Local-energy lower bounds in the ¹Pᵉ sector of charges −1, −1, +2 with masses 1, 1, 8

Particles 1, 2 and 3 have charges −1, −1, +2 and masses 1, 1, 8, and move in continuous space. The first two are identical, with spin ½. With ħ = 1,
H = p₁²/2 + p₂²/2 + p₃²/16 − 2/r₁ − 2/r₂ + 1/r₁₂,
where r₁ and r₂ are measured from particle 3 and p₃ = −p₁ − p₂.
The ¹Pᵉ sector has L = 1, even parity and symmetry in the positions of 1 and 2. It has no s orbitals, so its continuum starts at E∞ = −4/9, the 2p energy of the pair (1, 3), whose reduced mass is 8/9. Bound the bottom E₁ of its spectrum from below without knowing any higher level, with gaps relative to the binding energy B = E∞ − E₁.

Bounds and the final range are rounded outwards (lower ends down, upper ends up). Gaps come from the printed numbers.

Barta's inequality. Every function of the sector with L_z = 1 is A times a function of r₁, r₂, r₁₂, with wⱼ = xⱼ + iyⱼ and A = w₁z₂ − z₁w₂. Exchange symmetry forces a node on r₁ = r₂. Take φ = N exp(−S) with N = A(r₂² − r₁²), which needn't be normalizable. Writing ψ = φf gives ⟨H⟩ = ∫ |φ|² Σᵢ|∇ᵢf|²/(2mᵢ) + ⟨Hφ/φ⟩, so E₁ is at least the infimum of the local energy Hφ/φ = V + Σᵢ(ΔᵢS − |∇ᵢS|² + 2∇ᵢS·∇ᵢN/N)/(2mᵢ), as the kinetic energy annihilates N. The poles of the potential V cancel if S's slope in each distance is exactly that pair's reduced mass times its attraction, divided by 1 plus the order of N's zero where that pair meets, here (8/9) × 2/2 and −0.5 × 1/3. That gives S₀ = (8/9)r₁ + (8/9)r₂ − (1/6)r₁₂ and, with θᵢ the angle at particle i,
Hφ/φ = −11/12 + (4/27) cos θ₁ + (4/27) cos θ₂ − (8/81) cos θ₃ + (2 + (2/9) cos θ₃)/(r₁ + r₂),
whose last term is positive and vanishes far out. The rest is least on a straight line, since a stationary triangle would need all three cosines' coefficients to share a strict sign. With particle 1, 2 or 3 in the middle it is −329/324, −329/324 or −169/324, so E₁ ≥ −329/324. Dropping the repulsion and p₃² gives −13/18, which is better. From above, 142 Hylleraas terms give E₁ ≤ −0.5153349, which sets the scale B ≈ 0.07089.

Cubic corrections. Take S = S₀ + P/(ℓ² + r₁² + r₂²) with ℓ = 10, where the cubic P leaves those slopes unchanged wherever two particles meet. Hφ/φ is concave in P, so the best P solves a convex problem. Its terms were dropped one at a time, always the one least missed on a sample of triangles. The table admits them in the reverse order, and gives the best bound so far:
term added | E₁ ≥ | gap/B
(r₁³ + r₂³) | −0.857 | 4.8
(r₁ + r₂)(r₁r₂ − r₁₂²) | −0.667 | 2.1
r₁₂² | −0.628 | 1.6
r₁₂³ | −0.6017 | 1.2
[r₁r₂(r₁ + r₂ − r₁₂) + r₁₂(r₁² + r₂²)/2] | −0.5873 | 1.0
(r₁² + r₂²) | −0.5867 | 1.0
With all the terms, ℓ = 2 gives −0.628, ℓ = 5 gives −0.6084, ℓ = 30 gives −0.6036 and ℓ = 60 gives −0.655.

Certificates. Clearing denominators turns Hφ/φ − E into a polynomial of degree 12, and its Bernstein coefficients are checked to be nonnegative on boxes of size and shape that cover all triangles, however large. With P's coefficients rounded, which can cost a little,
P = −0.52(r₁³ + r₂³) proves E₁ ≥ −0.857;
P = −0.26(r₁³ + r₂³) − 0.092(r₁ + r₂)(r₁r₂ − r₁₂²) proves E₁ ≥ −0.668;
P = 0.657r₁₂² − 0.538(r₁³ + r₂³) − 0.12r₁₂³ − 0.216(r₁ + r₂)(r₁r₂ − r₁₂²) + 0.11[r₁r₂(r₁ + r₂ − r₁₂) + r₁₂(r₁² + r₂²)/2] proves E₁ ≥ −0.5875. On a few triangles, the local energy of S₀ compares as follows with that for the last P, whose three parts use the unrounded slopes:
r₁, r₂, r₁₂ | Hφ/φ for S₀ | S's three slopes | V | terms linear in S | quadratic term | Hφ/φ
3, 6, 3 | −0.769 | 0.779, 0.548, −0.0780 | −0.667 | 0.696 | −0.587 | −0.558
3, 6, 9 | −0.324 | 0.842, 0.608, −0.0415 | −0.889 | 0.843 | −0.484 | −0.530
3, 15, 18 | −0.423 | 0.938, 0.320, −0.00230 | −0.744 | 0.754 | −0.512 | −0.502
9, 12, 15 | −0.614 | 0.638, 0.421, 0.0650 | −0.322 | 0.197 | −0.380 | −0.505
12, 15, 3 | −0.933 | 0.613, 0.444, −0.0895 | 0.033 | −0.008 | −0.379 | −0.354
18, 24, 30 | −0.662 | 0.637, 0.380, 0.0951 | −0.16111 | 0.08938 | −0.38372 | −0.45545

What holds the cubic bound down at ℓ = 10. The dual optimum (uncertified) is a distribution over the triangles where Hφ/φ is least, here with r₁ ≤ r₂. Each row merges nearby triangles and shows the heaviest:
weight | r₁, r₂, r₁₂
41% | 6.2, 6.2, 11.4
27% | 1.35, 6.18, 4.83 (flat)
17% | infinitely large, as ≈ 0 : 1.00 : 1.00 (flat)
15% | infinitely large, as 0.22 : 0.89 : 1.00
< 1% | all others

Higher degrees. Take S = S₀ + P/(ℓ² + r₁² + r₂²)ⁿ, with P of degree 2n + 1 and ℓ from a coarse scan:
n | coefficients | ℓ | E₁ ≥ | gap/B | seconds
1 | 6 | 10 | −0.5867 | 1.0 | 0.4
2 | 23 | 20 | −0.51932 | 0.056 | 2
3 | 55 | 10 | −0.516094 | 0.011 | 10
4 | 106 | 10 | −0.5154097 | 0.0011 | 50
So −0.5154097 ≤ E₁ ≤ −0.5153349. The binding energy lies between 0.0708904 and 0.0709653.